⁴⁵Ca in the f7/2–p3/2–p1/2–f5/2 shell model with a surface delta force, spin 1/2

⁴⁵Ca is modelled as five neutrons outside an inert ⁴⁰Ca core, in the finite basis of the orbits 0f7/2, 1p3/2, 1p1/2 and 0f5/2 at ε = 0, 2.1, 4 and 6.5 MeV. They interact only through the surface delta force −4πA δ(Ω₁₂), with all radial integrals set to 1 and A = 0.5 MeV. Bound E, the lowest of the 107 levels with spin I = 1/2.

Bounds are rounded outwards (lower ones down, upper ones up). Gaps come from the printed numbers, and each set of other percentages is rounded to sum to 100%, counting any unlisted rest.

Some diagonal elements of the interaction V, in MeV:
f7/2–f7/2, J = 0, 2, 4, 6: −2.00, −0.48, −0.23, −0.12
f7/2–p3/2, J = 2…5: −1.03, 0, −0.32, 0
f7/2–p1/2, J = 3, 4: 0, −0.44
p3/2–p3/2, J = 0, 2: −1.00, −0.20
p3/2–p1/2, J = 1, 2: 0, −0.40
p1/2–p1/2, J = 0: −0.50
Between J = 0 pairs in f7/2, p3/2, p1/2, f5/2, V ≈ [−2.00, −1.41, −1.00, −1.73; −1.41, −1.00, −0.71, −1.22; −1.00, −0.71, −0.50, −0.87; −1.73, −1.22, −0.87, −1.50].

Average over all determinants of (f7/2)⁵. Pair counts times means of the unrounded V are 10·(−0.286) for f7/2–f7/2. With Σε = 0, this centroid, taken without regard to spin, is −2.86.

H is the sum over 10 pairs of V + (ε₁ + ε₂)/4, whose lowest eigenvalues are at least −3.944 (J = 0), −2.259 (J = 2), −0.964 (J = 4) and −0.190 (J = 6). So E ≥ 10·(−3.944) ≥ −39.44. By Sasaki's bound one pair state holds at most (5 − 1)/2 = 2 pairs, so filling the multiplets gives E ≥ 2·(−3.944) + 8·(−2.259) ≥ −25.96.

Minimizing ⟨H⟩ over two-body density matrices that obey necessary conditions gives a lower bound. Coupled to good angular momentum, the matrix has 94 entries, with ⟨I²⟩ = 3/4. D, Q and G require ⟨O†O⟩ ≥ 0 for O = aa, a†a† and a†a, and T1 and T2 require ⟨O†O + OO†⟩ ≥ 0 for a†a†a† and a†a†a, in blocks labelled by the rank of O. Where a row's optimum clearly violates a block not yet imposed, one is named.
conditions | blocks, largest size | E ≥ | gap | violated eigenvalue | time
D | 7, 8 | −22.46 | 390% | G(3): −0.71 | 20 ms
DQ | 14, 8 | −22.46 | 390% | G(3): −0.71 | 30 ms
DG | 15, 13 | −6.81 | 77% | T2(3/2): −0.014 | 50 ms
DQG | 22, 13 | −6.81 | 77% | T2(3/2): −0.014 | 70 ms
+T1 | 31, 28 | −6.81 | 77% | T2(3/2): −0.014 | 0.2 s
+T2 | 41, 89 | −6.71 | 75% | – | 2 s
From above, diagonalization (1,651 states, 0.2 s) gives −2.95. So −6.71 ≤ E ≤ −2.95 MeV, with the lower bound from the +T2 row, whose own certificate isn't printed. Gaps to that upper bound are shares of 5.00 MeV, the depth of V's lowest eigenvalue.

In the trial state, the DQG certificate's squares make up its gap of 3.86 MeV (G 90%, D 10%). Of its 8 G blocks, these matter most. Listed, from unrounded values, are the lowest eigenvalue at the DQ optimum, the MeV lost if the block is dropped, its squares' value in the trial state, and the main transitions in its leading square.
block | eigenvalue | loss | value | transitions
(3) | −0.71 | 1.1 | 1.54 | 33% f5/2→p1/2, 33% f5/2→f5/2, 14% p1/2→f5/2
(1) | −0.69 | 1.0 | 0.59 | 44% f5/2→p3/2, 33% f5/2→f5/2, 10% p1/2→p1/2
(5) | −0.44 | 0.70 | 0.49 | 45% f7/2→f7/2, 39% p3/2→f7/2, 9% f5/2→f7/2
(2) | −0.61 | 0.070 | 0.72 | 30% f5/2→p3/2, 20% f5/2→f7/2, 13% p3/2→f7/2
(4) | −0.44 | 0.031 | 0.12 | 46% f5/2→f7/2, 22% f5/2→p3/2, 21% p1/2→f7/2

The orbits' occupations (uncertified), and the number of pairs in the fullest J = 0 state:
optimum | f7/2 | p3/2 | p1/2 | f5/2 | pairs
DQ | 3.09 | 0.92 | 0.37 | 0.63 | 5.85
DQG | 4.44 | 0.38 | 0.07 | 0.10 | 1.71
+T1 | 4.44 | 0.38 | 0.07 | 0.10 | 1.71
+T2 | 4.45 | 0.37 | 0.07 | 0.10 | 1.70
diagonalization | 3.70 | 1.08 | 0.15 | 0.06 | 0.34

The lowest level of each of these spins, with the same H, has these two lower bounds and upper bound:
I | DQG | +T2 | E ≤
1/2 | −6.81 | −6.71 | −2.95
3/2 | −6.73 | −6.59 | −4.26
5/2 | −6.57 | −6.38 | −4.40
7/2 | −6.35 | −6.05 | −5.26
9/2 | −6.06 | −5.61 | −3.58
11/2 | −5.69 | −5.03 | −3.72
13/2 | −5.24 | −4.31 | −1.85
These figures can't order I = 1/2, 3/2, 5/2 or 9/2 against I = 7/2. Above the I = 7/2 level, I = 11/2 lies at 0.23 to 2.33 and I = 13/2 lies at 0.95 to 4.20 MeV.